Temple's inequality by Wick ordering in two dimensions

(a) A particle in two dimensions has H = −∇² + V with V = 2x⁴ + x²y²/10 + 4x² + y² (ħ²/2m = 1). E₀ is its lowest energy. Enclose E₀ from the mean and variance of H in a Gaussian.
(b) As in (a), with V = 2x⁴ + x²y²/5 + 4x² + y².

Bounds are rounded outwards (lower ones down, upper ones up), and energy variances are rounded up. Gaps and percentages come from the rounded numbers as printed.

(a) The ground state is unchanged by every reversal of coordinates that keeps V; let E₁ be the next such level. With V₀ = 4x² + y²,
  V − V₀ = 2x⁴ + x²y²/10
V₀'s first such excited state is the one that grows as y² times its Gaussian, at 2 + 1 + 2 + 2 = 7, so E₁ ≥ 7 = ρ. If E₁ ≥ ρ, then (H − E₀)(H − ρ) ≥ 0, so a state of mean energy η < ρ and variance σ² gives Temple's bounds η − σ²/(ρ − η) ≤ E₀ ≤ η.

If a Gaussian φ² gives x the variance α, the Wick powers :x²: = x² − α, :x³: = x³ − 3αx and :x⁴: = x⁴ − 6αx² + 3α² are orthogonal, with ⟨(:xⁿ:)²⟩ = n!αⁿ. Mixed powers are their products. In them, the constant term of Hφ/φ is η and the rest gives σ².

Take φ = e^(−3x²/2 − y²/2), with variances (1/6, 1/2). Then
  Hφ/φ = 2x⁴ + x²y²/10 − 5x² + 4
    = 2:x⁴: + (1/10):x²y²: − (59/20):x²: + (1/60):y²: + 401/120
  σ² = 2²(1/54) + (1/10)²(1/36) + (59/20)²(1/18) + (1/60)²(1/2) ≤ 0.558
with 87% of that from :x²:. So η = 401/120 and E₀ ≥ 401/120 − 0.558/(7 − 401/120) > 3.189.

Take φ = e^(−5x²/4 − y²/2), with variances (1/5, 1/2). Then
  Hφ/φ = 2x⁴ + x²y²/10 − 9x²/4 + 7/2
    = 2:x⁴: + (1/10):x²y²: + (1/5):x²: + (1/50):y²: + 33/10
  σ² = 2²(24/625) + (1/10)²(1/25) + (1/5)²(2/25) + (1/50)²(1/2) ≤ 0.158
with 97% of that from :x⁴:. So η = 33/10 and E₀ ≥ 33/10 − 0.158/(7 − 33/10) = 3013/925 > 3.257.

So 3.257 ≤ E₀ ≤ 3.300, a gap of 1.3% of the zero-point energy. Numerically (uncertified) E₀ ≈ 3.2937. On the same scale the lower bounds 3.189 and 3.257 miss it by 3.2% and 1.1%, and the upper bounds 3.342 and 3.300 by 1.5% and 0.19%.

(b) With V₀ = 4x² + y²,
  V − V₀ = 2x⁴ + x²y²/5
V₀'s first such excited state is the one that grows as y² times its Gaussian, at 2 + 1 + 2 + 2 = 7, so E₁ ≥ 7 = ρ.

Take φ = e^(−3x²/2 − y²/2), with variances (1/6, 1/2). Then
  Hφ/φ = 2x⁴ + x²y²/5 − 5x² + 4
    = 2:x⁴: + (1/5):x²y²: − (29/10):x²: + (1/30):y²: + 67/20
  σ² = 2²(1/54) + (1/5)²(1/36) + (29/10)²(1/18) + (1/30)²(1/2) ≤ 0.543
with 86% of that from :x²:. So η = 67/20 and E₀ ≥ 67/20 − 0.543/(7 − 67/20) = 23369/7300 > 3.201.

Take φ = e^(−5x²/4 − y²/2), with variances (1/5, 1/2). Then
  Hφ/φ = 2x⁴ + x²y²/5 − 9x²/4 + 7/2
    = 2:x⁴: + (1/5):x²y²: + (1/4):x²: + (1/25):y²: + 331/100
  σ² = 2²(24/625) + (1/5)²(1/25) + (1/4)²(2/25) + (1/25)²(1/2) ≤ 0.161
with 95% of that from :x⁴:. So η = 331/100 and E₀ ≥ 331/100 − 0.161/(7 − 331/100) > 3.266.

So 3.266 ≤ E₀ ≤ 3.310, a gap of 1.3% of the zero-point energy. Numerically (uncertified) E₀ ≈ 3.3034. On the same scale the lower bounds 3.201 and 3.266 miss it by 3.1% and 1.1%, and the upper bounds 3.350 and 3.310 by 1.4% and 0.20%.